Delsarte–Yudin bounds for 8 particles on a circle with the soft-core repulsion 1/(1 + (r/1.5)³)

N = 8 classical particles lie on the unit circle in ℝ², and r is the chord between two. The energy E sums 1/(1 + (r/1.5)³) over all 28 pairs, and E₀ is its minimum. Particles may coincide.

Bounds, including those on the energy's second difference in N, are rounded outwards (lower ones down, upper ones up). Gaps and the slack on the trial come from the printed bounds, and shares of the slack are rounded so that they add up.

Write 1/(1 + (r/1.5)³) as f(t), with t = x·y = 1 − r²/2. For a pair at the angle θ put P_k(t) = cos kθ. By the addition theorem, each structure factor S_k = 1 + (1/4) Σ_pairs P_k(t) is a sum of squares. For h = Σ c_k P_k,
E = 32 c₀ − 4 h(1) + Σ_pairs (f − h) + 4 Σ_(k≥1) c_k S_k,
so E₀ ≥ 32 c₀ − 4 h(1) if h ≤ f and c₁, c₂, … ≥ 0. Numerically f = 0.606 + 0.366 P₁ + 0.0539 P₂ − 0.00847 P₃ − 0.00965 P₄ − 0.00444 P₅ − 0.00164 P₆ + … The negative P₃ term rules out h = f.

Linear programs find h, and interval arithmetic proves h ≤ f. The dual optimum (uncertified) gives a particle w partners at each contact point t, and its first negative S_k shows the least degree worth trying next.
degree | t (w) with w ≥ 0.01 | f(t) | lower bound | next S_k ≤ −0.002 (k ≤ 30) | seconds
1 | −0.143 (7) | 0.494 | 13.83 | S₂ = −5.7 | 0.05
2 | −1 (1.3), −0.245 (4.3), 1 (1.4) | 0.297, 0.462, 1 | 15.0428 | S₅ = −3.0 | 0.03
5 | −0.907 (1.7), −0.212 (3.9), 1 (1.4) | 0.312, 0.472, 1 | 15.0524 | S₆ = −0.21 | 0.06
6 | −0.901 (1.7), −0.223 (3.9), 1 (1.4) | 0.313, 0.469, 1 | 15.0524 | – | 0.06

The best of 300 descents puts the particles on 4 sites, to within r = 0.02: 4 sites holding 2. Pairs of sites lie at t = −1 (×2), 0 (×4). Its S_k start 0, 0, 0, 8.0, 0, 0. Its verified energy gives 15.0524 ≤ E₀ ≤ 15.0785. Random positions average 16.974, so the correlation energy (the amount that the upper bound saves) is 1.896. Relative to the correlation energy, the gap is 66% at degree 1, 1.9% at 2, 1.4% at 5 and 1.4% at 6.

A short certificate is exactly
h = 0.59535 + 0.3508 P₁ + 0.0528 P₂ + 0.001 P₅,
with h ≤ f proved on 19 subintervals. It has h(1) = 0.99995 against f(1) = 1, so E₀ ≥ 15.0514. Its slack on the trial is 0.0271. From unrounded values, the S_k supply under 0.1% of that. The table shares out the rest, assigning the trial's pairs to the nearest local minimum of f − h.
t | P₁, P₂, P₅ | f | h | pairs | share of slack
−0.903 | −0.903, 0.631, 0.605 | 0.31250 | 0.31249 | 8 | 10.4%
−0.211 | −0.211, −0.911, −0.874 | 0.47240 | 0.47236 | 16 | 88.8%
1 | 1, 1, 1 | 1.00000 | 0.99995 | 4 | 0.8%

The same h gives E₀ ≥ 0.297675N² − 0.499975N for every N.
N | lower | trial's sites × occupancy | upper
6 | 7.71645 | 3×2 | 7.72516
7 | 11.0862 | 3×2 + 1×1 | 11.1360
8 | 15.0514 | 4×2 | 15.0785
9 | 19.6119 | 3×3 | 19.6316
10 | 24.767 | 2×3 + 2×2 | 24.870
With the best bounds for 8, this puts E₀(9) − 2E₀(8) + E₀(7) between 0.54 and 0.67.

Must particles come close? If all pairs have r ≥ r₀, h ≤ f is only needed there, and degree 30 gives E ≥ 15.0568 for r₀ = 0.05, E ≥ 15.0746 for r₀ = 0.1 and E ≥ 15.1290 for r₀ = 0.2. The last exceeds the upper bound, so every ground state has a pair with r < 0.2.